Order of two Bloch levels at H in a body-centred cubic lattice with space group Im3̄m

A particle in the infinite continuum has H = −∇² + V, with

V = 0.2 C₁ − 0.2 C₂
C₁ = cos(x + y) + cos(x − y) + cyclic
C₂ = cos(2x + 2y) + cos(2x − 2y) + cyclic

Lengths are in units of a/2π and energies of (2πħ/a)²/2m, for a cube of side a. Reciprocal vectors G = (h, j, l) have integer entries with h + j + l even, and |G|² = h² + j² + l².

At Bloch vector k = (1, 0, 0), sector A is even under (x, y, z) → (x, y, −z) and (x, −y, z), and odd under (z, y, x). Sector B is even under (x, z, y) and (y, z, −x). Bound their lowest levels, E_A and E_B, and Δ = E_B − E_A. “+ cyclic” adds the two images, under x → y → z → x, of all the terms before it in its sum.

Bounds are rounded outwards (lower ones down, upper ones up), and each term in a sum's upper bound is rounded up. Percentages, and bounds on Δ for this V, come from the printed numbers.

Term by term V ≥ −(0.2×6 + 0.2×6) = −2.4, and subdividing the cell proves V ≥ v = −1.61.

Sector A has symmetrized waves of kinetic energy 1, 5, 5, …, of which seven are needed.

function | kinetic energy t | mean square
f₁ = cos x − cos z | 1 | 1
f₂ = cos 2x cos y − cos y cos 2z | 5 | 1/2
f₃ = cos 2x cos z − cos x cos 2z | 5 | 1/2
f₄ = cos x cos 2y − cos 2y cos z | 5 | 1/2
f₅ = cos 2x cos 2y cos z − cos x cos 2y cos 2z | 9 | 1/4
f₆ = cos 3x cos 2y − cos 2y cos 3z | 13 | 1/2
f₇ = cos 3x cos 2z − cos 2x cos 3z | 13 | 1/2

C₁f₁ = −f₁ + f₂ + f₃
C₂f₁ = −f₃ + f₄ − 2 f₅ + f₆ + f₇
Vf₁ = −0.2 f₁ + 0.2 f₂ + 0.4 f₃ − 0.2 f₄ + 0.4 f₅ − 0.2 f₆ − 0.2 f₇

So f₁ has energy θ = 1 − 0.2 = 0.8, and squared couplings (after normalization) w₂ = 0.2²/2 = 0.02, w₃ = 0.4²/2 = 0.08, w₄ = 0.2²/2 = 0.02, w₅ = 0.4²/4 = 0.04, w₆ = 0.2²/2 = 0.02 and w₇ = 0.2²/2 = 0.02. W = V − v is nonnegative with mean 1.41 in f₁, so Cauchy–Schwarz gives W ≥ |Wf₁⟩⟨Wf₁|/⟨f₁, Wf₁⟩ (Aronszajn). This rank-one term lifts the lowest level of −∇² + v from −0.61 to at least E, for any E between that and the next level, 3.39, at which Σ w/(t + v − E) ≤ 1.41²/(E + 0.61) − 1.41. At E = 0.746 the left side is 0.12/2.644 + 0.04/6.644 + 0.04/10.644 ≤ 0.0454 + 0.0061 + 0.0038 = 0.0553 and the right is at least 0.0561, so E_A ≥ 0.746. V averages −0.1 in f₃, so f₁ + u f₃ has energy (0.8 + 0.4 u + 2.45 u²)/(1 + 0.5 u²), and u = −0.097 gives E_A ≤ 0.781.

Sector B starts at t = 1, 3, 5, …, of which five are needed.

function | t | mean square
g₁ = cos x + cos y + cos z | 1 | 3/2
g₂ = cos x cos y cos z | 3 | 1/8
g₃ = cos 2x cos y + cos 2x cos z + cyclic | 5 | 3/2
g₄ = cos 2x cos 2y cos z + cyclic | 9 | 3/8
g₅ = cos 3x cos 2y + cos 3x cos 2z + cyclic | 13 | 3/2

C₁g₁ = 2 g₁ + 6 g₂ + g₃
C₂g₁ = g₃ + 2 g₄ + g₅
Vg₁ = 0.4 g₁ + 1.2 g₂ − 0.4 g₄ − 0.2 g₅

Here θ = 1 + 0.4 = 1.4, and w₂ = 1.2²/12 = 0.12, w₄ = 0.4²/4 = 0.04 and w₅ = 0.2² = 0.04. Now W has mean 2.01, and E = 1.07 lies between −0.61 and 1.39. The sum is 0.12/0.32 + 0.04/6.32 + 0.04/10.32 ≤ 0.375 + 0.007 + 0.004 = 0.386, against 2.01²/1.68 − 2.01 ≥ 0.394, so E_B ≥ 1.07. V averages −0.3 in g₂, so g₁ + u g₂ has energy (1.4 + 0.2 u + 0.225 u²)/(1 + (1/12) u²), and u = −0.87 gives E_B ≤ 1.32.

So far 0.289 ≤ Δ ≤ 0.574, which already puts A lower. Now let P project on a sector's n functions of least kinetic energy, listed above or not. Ritz's upper bound ignores the rest. Schur's lower bound keeps the couplings to them, but lowers V to −1.61 among them. Aronszajn's lowers W = V + 1.61 ≥ 0 to WP(PWP)⁻¹PW, and also bounds the second level, which Temple's inequality needs.

sector | n | Ritz (upper) | Schur | Aronszajn | Temple | (upper − best lower)/splitting | time
A | 1 | 0.800 | 0.744 | 0.746 | 0.722 | 10% | 4 ms
A | 4 | 0.771 | 0.759 | 0.759 | 0.747 | 2.2% | 4 ms
A | 10 | 0.761043 | 0.760972 | 0.760973 | 0.760738 | 0.013% | 5 ms
A | 22 | 0.7609795 | 0.7609769 | 0.7609769 | 0.7609608 | 0.00048% | 5 ms
B | 1 | 1.40 | 1.04 | 1.07 | 0.85 | 61% | 4 ms
B | 3 | 1.312 | 1.297 | 1.297 | 1.238 | 2.8% | 4 ms
B | 7 | 1.30023 | 1.30004 | 1.30004 | 1.29814 | 0.035% | 5 ms
B | 17 | 1.30005986 | 1.30005888 | 1.30005889 | 1.30003856 | 0.00018% | 5 ms

Hence 0.53907939 ≤ Δ ≤ 0.53908296, and A is lower. Among all the levels at this k (uncertified), E_A is shared by bands 1 and 2 and E_B is band 6.

First-order perturbation theory gives Δ = 0.6. Second order gives 0.8 − 0.12/4 − 0.04/8 − 0.04/12 ≈ 0.76167 for A, which is provably too high, by about 0.13% of |Δ|. For B it gives 1.4 − 0.12/2 − 0.04/8 − 0.04/12 ≈ 1.33167, which is provably too high, by about 5.9% of |Δ|.

With λV in place of V, the two unrounded second-order sums predict Δ ≈ 0.6 λ − 0.03 λ².

λ | predicted | certified Δ
−1 | −0.630 | [−0.614, −0.613]
0.25 | 0.148 | [0.147, 0.148]
0.5 | 0.293 | [0.289, 0.290]
1 | 0.570 | [0.539, 0.540]
2 | 1.08 | [0.794, 0.795]
4 | 1.92 | [0.602, 0.603]